Where Temple's bound loses for ¹A₁, ³A₁ and ³B₂ in BeHe₂⁶⁺ (equilateral triangle, R = 1 bohr)

Two electrons move in the continuum around fixed nuclei: Be, He(1) and He(2) form an equilateral triangle of side R, where R = 1. In atomic units Ĥ = h₁ + h₂ + 1/r₁₂, with h = −∇²/2 − 4/r_Be − 2/r_He(1) − 2/r_He(2). Energies omit the nuclear repulsion, 4/1 + 2·8/1 = 20. The point group is C2v, with Be at (0, 0, 0.43), He(1) at (0, 0.50, −0.43) and He(2) at (0, −0.50, −0.43). In each of the sectors ¹A₁ (totally symmetric), ³A₁ and ³B₂ (transforming like y), the levels are E₀ ≤ E₁ ≤ …, with each multiplet counted once. How is a trial function's residual spread over kinetic energy, and what does weighting it gain?

Bounds are rounded outwards (lower ones and ρ down, upper ones up), and gaps and percentages come from the printed numbers. Gaps, w and w·m are rounded up, and shares of ‖r‖² down.

Certified lower bounds on the levels of h include −12.141 (1a₁), −7.839 (2a₁), −6.505 (1b₂), −4.499 (3a₁), −3.973 (2b₂), −3.800 (4a₁) and −2.993 (3b₂). Their sums bound the levels of Ĥ, as the repulsion is positive. Bazley's projection, 1/r₁₂ ≥ (Q r₁₂ Q)⁻¹ with Q spanned by the pairs of 37 orbitals, restores part of it:

sector | some low configurations without repulsion | Bazley's E₀ ≥ | Bazley's E₁ ≥
¹A₁ | (1a₁)² −24.282, 1a₁ 2a₁ −19.980, 1a₁ 3a₁ −16.640 | −22.234 | −18.655
³A₁ | 1a₁ 2a₁ −19.980, 1a₁ 3a₁ −16.640, 1a₁ 4a₁ −15.941 | −18.968 | −15.780
³B₂ | 1a₁ 1b₂ −18.646, 1a₁ 2b₂ −16.114, 1a₁ 3b₂ −15.134 | −17.679 | −15.243

For a normalized ψ of K symmetrized correlated Gaussians, λ = ⟨Ĥ⟩ is an upper bound and r = (Ĥ − λ)ψ is the residual. If λ < ρ ≤ E₁, then (Ĥ − E₀)(Ĥ − ρ) ≥ 0, which gives Temple's E₀ ≥ λ − ‖r‖²/(ρ − λ). Even with half its kinetic energy, h is certified to stay above −22. So with T the electrons' kinetic energy and any s > 0, Ĥ + c ≥ (T + s)/2 for c = 44 + s/2. Dividing the product by Ĥ + c discounts the residual's short wavelengths, and gives the weighted bound E₀ ≥ λ − μ(ρ + c)/(ρ − λ) for a certified μ ≥ 2⟨r|(T + s)⁻¹|r⟩. Both norms are rounded up far enough to cover the rounding of λ.

Both norms come from m(t) = ⟨r|exp(−tT)|r⟩, in which kinetic energies above about 1/t are damped: ‖r‖² = m(0), and μ must be at least 2∫exp(−st)m(t)dt over t > 0. That integrand is convex, so trapezoids overestimate it, and any μ ≥ Σ w·m will do. The weight w is exp(−st) times the lengths of the intervals beside t, with 2/s for the unbounded one. Each sector's first table has m for several bases, and that sum for the largest, all rounded up. Its second compares some smaller bases' gaps with their error, estimated by the height δ of their λ above the best one.

¹A₁ has ρ = −18.655, s = 10 and c = 49:

t | m, K = 16 | m, K = 64 | m, K = 256 | w | w·m
0 | 25.5 | 3.78 | 0.961 | 2.00×10⁻⁷ | 1.93×10⁻⁷
2×10⁻⁷ | not computed | not computed | 0.0652 | 1.00×10⁻⁶ | 6.52×10⁻⁸
1×10⁻⁶ | not computed | not computed | 0.0147 | 4.80×10⁻⁶ | 7.06×10⁻⁸
5×10⁻⁶ | not computed | 0.331 | 0.00483 | 1.90×10⁻⁵ | 9.18×10⁻⁸
2×10⁻⁵ | 10.3 | 0.146 | 0.00205 | 9.50×10⁻⁵ | 1.95×10⁻⁷
0.0001 | 3.74 | 0.0468 | 0.000739 | 0.000480 | 3.55×10⁻⁷
0.0005 | 1.27 | 0.0147 | 0.000261 | 0.00190 | 4.96×10⁻⁷
0.002 | 0.430 | 0.00478 | 9.88×10⁻⁵ | 0.00932 | 9.21×10⁻⁷
0.01 | 0.0891 | 0.00116 | 2.24×10⁻⁵ | 0.0435 | 9.75×10⁻⁷
0.05 | 0.0162 | 0.000150 | 2.52×10⁻⁶ | 0.116 | 2.93×10⁻⁷
0.2 | 0.00208 | 1.96×10⁻⁵ | 1.96×10⁻⁷ | 0.0474 | 9.30×10⁻⁹

The sum is at most 3.67×10⁻⁶. With μ = 3.67×10⁻⁶ and λ = −22.0471114 the gap is 3.67×10⁻⁶·30.345/3.3921114 ≤ 0.0000329, against Temple's 0.961/3.3921114 ≤ 0.284. So E₀ ∈ [−22.0471443, −22.0471114].

K | λ | δ | ‖r‖² | μ | Temple gap/δ | weighted gap/δ
1 | −20.526 | 1.52 | 127 | 2.51 | 45 | 27
2 | −21.586 | 0.461 | 115 | 0.807 | 85 | 18
4 | −21.867 | 0.180 | 82.3 | 0.344 | 142 | 18
8 | −22.005 | 0.0421 | 45.0 | 0.0856 | 319 | 18

³A₁ has ρ = −15.78, s = 10 and c = 49:

t | m, K = 16 | m, K = 64 | m, K = 256 | w | w·m
0 | 23.7 | 3.85 | 0.929 | 1.00×10⁻⁶ | 9.29×10⁻⁷
1×10⁻⁶ | not computed | not computed | 0.0225 | 5.00×10⁻⁶ | 1.13×10⁻⁷
5×10⁻⁶ | not computed | 0.580 | 0.00682 | 1.90×10⁻⁵ | 1.30×10⁻⁷
2×10⁻⁵ | not computed | 0.260 | 0.00278 | 9.50×10⁻⁵ | 2.65×10⁻⁷
0.0001 | 5.26 | 0.0768 | 0.00102 | 0.000480 | 4.90×10⁻⁷
0.0005 | 1.81 | 0.0222 | 0.000401 | 0.00190 | 7.62×10⁻⁷
0.002 | 0.584 | 0.00815 | 0.000159 | 0.00932 | 1.49×10⁻⁶
0.01 | 0.128 | 0.00217 | 4.01×10⁻⁵ | 0.0435 | 1.75×10⁻⁶
0.05 | 0.0203 | 0.000288 | 5.41×10⁻⁶ | 0.116 | 6.28×10⁻⁷
0.2 | 0.00187 | 2.80×10⁻⁵ | 4.95×10⁻⁷ | 0.0474 | 2.35×10⁻⁸

The sum is at most 6.59×10⁻⁶. With μ = 6.59×10⁻⁶ and λ = −18.9450002 the gap is 6.59×10⁻⁶·33.22/3.1650002 ≤ 0.0000692, against Temple's 0.929/3.1650002 ≤ 0.294. So E₀ ∈ [−18.9450694, −18.9450002].

K | λ | δ | ‖r‖² | μ | Temple gap/δ | weighted gap/δ
4 | −18.786 | 0.159 | 61.2 | 0.250 | 128 | 17
8 | −18.891 | 0.0540 | 40.2 | 0.0960 | 239 | 19
16 | −18.935 | 0.0100 | 23.7 | 0.0219 | 751 | 23
32 | −18.9435 | 0.00150 | 10.3 | 0.00325 | 2171 | 23
64 | −18.94486 | 0.000140 | 3.85 | 0.000339 | 8689 | 25

³B₂ has ρ = −15.243, s = 10 and c = 49:

t | m, K = 16 | m, K = 64 | m, K = 256 | w | w·m
0 | 23.7 | 4.40 | 0.881 | 1.00×10⁻⁶ | 8.81×10⁻⁷
1×10⁻⁶ | not computed | not computed | 0.0352 | 5.00×10⁻⁶ | 1.76×10⁻⁷
5×10⁻⁶ | not computed | 0.863 | 0.0118 | 1.90×10⁻⁵ | 2.25×10⁻⁷
2×10⁻⁵ | not computed | 0.349 | 0.00501 | 9.50×10⁻⁵ | 4.76×10⁻⁷
0.0001 | 6.17 | 0.118 | 0.00182 | 0.000480 | 8.74×10⁻⁷
0.0005 | 1.74 | 0.0315 | 0.000739 | 0.00190 | 1.41×10⁻⁶
0.002 | 0.643 | 0.0112 | 0.000290 | 0.00932 | 2.71×10⁻⁶
0.01 | 0.169 | 0.00321 | 6.62×10⁻⁵ | 0.0435 | 2.88×10⁻⁶
0.05 | 0.0282 | 0.000469 | 8.50×10⁻⁶ | 0.116 | 9.86×10⁻⁷
0.2 | 0.00352 | 5.12×10⁻⁵ | 9.41×10⁻⁷ | 0.0474 | 4.47×10⁻⁸

The sum is at most 1.07×10⁻⁵. With μ = 1.07×10⁻⁵ and λ = −17.636546 the gap is 1.07×10⁻⁵·33.757/2.393546 ≤ 0.000151, against Temple's 0.881/2.393546 ≤ 0.369. So E₀ ∈ [−17.636697, −17.636546].

K | λ | δ | ‖r‖² | μ | Temple gap/δ | weighted gap/δ
2 | −17.051 | 0.586 | 76.9 | 0.829 | 73 | 26
4 | −17.437 | 0.200 | 56.0 | 0.297 | 128 | 23
8 | −17.577 | 0.0595 | 35.3 | 0.107 | 254 | 26
16 | −17.624 | 0.0125 | 23.7 | 0.0255 | 796 | 29
32 | −17.6348 | 0.00175 | 9.85 | 0.00399 | 2353 | 32

At most 2.72 m(t) of ‖r‖² can lie at kinetic energies T < 1/t, so the rest lies higher. That share is shown for the largest basis, using a lower bound on its ‖r‖². The table also gives the factors by which the error and the two norms fall as K grows, and the enclosure's width relative to the ionization energy (the ion's ground energy, from a separate trial function, less this level's upper bound: −12.136 + 22.047 = 9.911 for ¹A₁, −12.136 + 18.945 = 6.809 for ³A₁, −12.136 + 17.636 = 5.500 for ³B₂).

sector | share of ‖r‖² | K | δ falls by | μ by | ‖r‖² by | width | seconds for the largest basis
¹A₁ | 1 − 2.72·0.0652/0.959 ≥ 81% at T > 5000000 | 2 → 8 | 11 | 9.4 | 2.6 | 0.00033% | 80
³A₁ | 1 − 2.72·0.0225/0.928 ≥ 93% at T > 1000000 | 16 → 64 | 71 | 65 | 6.2 | 0.0010% | 85
³B₂ | 1 − 2.72·0.0352/0.880 ≥ 89% at T > 1000000 | 8 → 32 | 34 | 27 | 3.6 | 0.0027% | 69